A local average in the three-state Potts ferromagnet in a field on the bilayer honeycomb lattice

The infinite bilayer honeycomb lattice has sites A, B, C and D in each cell (x,y). The bonds are A–B, A–C, A–C(−1,0), A–C(0,−1), B–D, B–D(−1,0), B–D(0,−1), C–D and their translates, where a bare letter means cell 0. Each site has a colour a, b or c. δᵢⱼ is 1 for equal colours, uᵢ is 1 for colour a, and both are otherwise 0. The Boltzmann weight has a factor 2^δᵢⱼ for each bond and (2/3)^uᵢ for each site. Bound ⟨uᵢ⟩ on site A, averaged over the lattice's symmetries, in any periodic Gibbs state.

Bounds are rounded outwards (lower ones down, upper ones up), and the gaps between them come from the printed numbers.

Averaging over lattice symmetries and exchanging b and c keeps a state Gibbs. In a Gibbs state any finite set of free sites has Boltzmann probabilities given its boundary (the Dobrushin–Lanford–Ruelle equations), but the boundary's distribution is unknown. So any quantity's average lies between its least and greatest conditional mean, and terms that average to zero by symmetry may be added to it first. The tables give these conditional means, with one boundary state for each distinct row of means, and in each ⟨X⟩ is the wanted average.

Let site 0 = A be free, with the boundary 1 = B, 2 = C, 3 = C(−1,0), 4 = C(0,−1). Take X = u₀ and Y = (u₁ + u₂ + u₃ + u₄)/4. By symmetry ⟨X⟩ = ⟨Y⟩.
boundary | odds a:b:c | X | Y | X + (4/7)(X − Y) | X + (13/4)(X − Y)
aaaa | 32:3:3 | 16/19 | 1 | 0.752 | 25/76
aaab | 16:6:3 | 16/25 | 3/4 | 0.577 | 0.283
aabb | 8:12:3 | 8/23 | 1/2 | 0.261 | −0.147
aabc | 4:3:3 | 2/5 | 1/2 | 0.343 | 0.075
abbb | 4:24:3 | 4/31 | 1/4 | 0.060 | −0.264
abbc | 2:6:3 | 2/11 | 1/4 | 0.143 | −0.040
bbbb | 2:48:3 | 2/53 | 0 | 22/371 | 0.160
bbbc | 1:12:3 | 1/16 | 0 | 0.098 | 0.266
bbcc | 1:6:6 | 1/13 | 0 | 0.121 | 0.327
X + (4/7)(X − Y) is least at bbbb, so ⟨X⟩ ≥ 22/371. X + (13/4)(X − Y) is greatest at aaaa, so ⟨X⟩ ≤ 25/76.

Let sites 0 = A and 1 = B be free, with the boundary 2 = C, 3 = C(−1,0), 4 = C(0,−1), 5 = D, 6 = D(−1,0), 7 = D(0,−1). Take X = (u₀ + u₁)/2 and Y = (u₂ + u₃ + u₄ + u₅ + u₆ + u₇)/6. By symmetry ⟨X⟩ = ⟨Y⟩.
boundary | X | Y | X + (1/2)(X − Y) | X + (13/5)(X − Y)
aaaaaa | 304/379 | 1 | 0.703 | 0.288
aaaaab | 352/529 | 5/6 | 0.581 | 0.229
aaaabb | 260/527 | 2/3 | 0.407 | 0.043
aaaabc | 59/113 | 2/3 | 0.450 | 0.146
aaabbb | 286/751 | 1/2 | 0.321 | 0.071
aaabbc | 107/263 | 1/2 | 0.360 | 0.165
aabaab | 100/199 | 2/3 | 0.420 | 0.076
aabaac | 200/389 | 2/3 | 0.438 | 0.118
aababb | 71/218 | 1/2 | 0.239 | −0.128
aababc | 65/179 | 1/2 | 0.295 | 0.007
aabacc | 142/409 | 1/2 | 0.271 | −0.050
aabbbb | 149/662 | 1/3 | 0.171 | −0.056
aabbbc | 113/446 | 1/3 | 0.213 | 0.045
aabbcc | 113/428 | 1/3 | 0.229 | 0.084
aabccc | 149/599 | 1/3 | 0.206 | 0.029
abbabb | 46/265 | 1/3 | 0.094 | −0.242
abbabc | 43/205 | 1/3 | 0.148 | −0.112
abbacc | 92/449 | 1/3 | 0.141 | −0.129
abbbbb | 85/856 | 1/6 | 0.066 | −0.076
abbbbc | 67/550 | 1/6 | 0.099 | 0.005
abbbcc | 67/496 | 1/6 | 0.119 | 0.053
abbccc | 85/667 | 1/6 | 0.108 | 0.025
abcabc | 10/43 | 1/3 | 0.182 | −0.029
abcbbb | 41/317 | 1/6 | 0.111 | 0.032
abcbbc | 16/109 | 1/6 | 0.137 | 0.095
bbbbbb | 31/715 | 0 | 93/1430 | 0.156
bbbbbc | 53/890 | 0 | 0.089 | 0.214
bbbbcc | 53/764 | 0 | 0.104 | 0.250
bbbccc | 62/989 | 0 | 0.094 | 0.226
bbcbbc | 11/146 | 0 | 0.113 | 0.271
bbcbcc | 11/137 | 0 | 0.120 | 198/685
X + (1/2)(X − Y) is least at bbbbbb, so ⟨X⟩ ≥ 93/1430. X + (13/5)(X − Y) is greatest at bbcbcc, so ⟨X⟩ ≤ 198/685.

Using every such identity gives a linear program for the boundary states' probabilities. Each row below adds one set of free sites, which replaces any that it contains. Gaps are relative to |⟨uᵢ⟩ − 1/3|, the distance from random states, which is 0.214 at the Monte Carlo estimate ⟨uᵢ⟩ ≈ 0.119.
region added | unknowns | ⟨uᵢ⟩ ≥ | ⟨uᵢ⟩ ≤ | gap | time
each single site | 16 | 0.059 | 0.328 | 126% | 0.01 s
A, B | 52 | 0.080 | 0.250 | 79% | 0.02 s
C(−1,0), A | 168 | 0.088 | 0.200 | 52% | 0.07 s
C(−1,0), A, B | 574 | 0.097 | 0.163 | 31% | 1 s
C(−1,0), D(−1,0), A, B | 481 | 0.098 | 0.163 | 30% | 0.8 s

In row 3, the range is [0.043, 0.803] from one region and its own symmetries alone, [0.065, 0.289] with identities between single sites and [0.083, 0.200] with those between pairs. With the weight 2^(δᵢⱼ) changed to w^(δᵢⱼ), row 3 gives [0.222, 0.227] at w = 5/4, [0.184, 0.207] at w = 3/2, [0.012, 0.810] at w = 3 and [0.001, 0.994] at w = 5.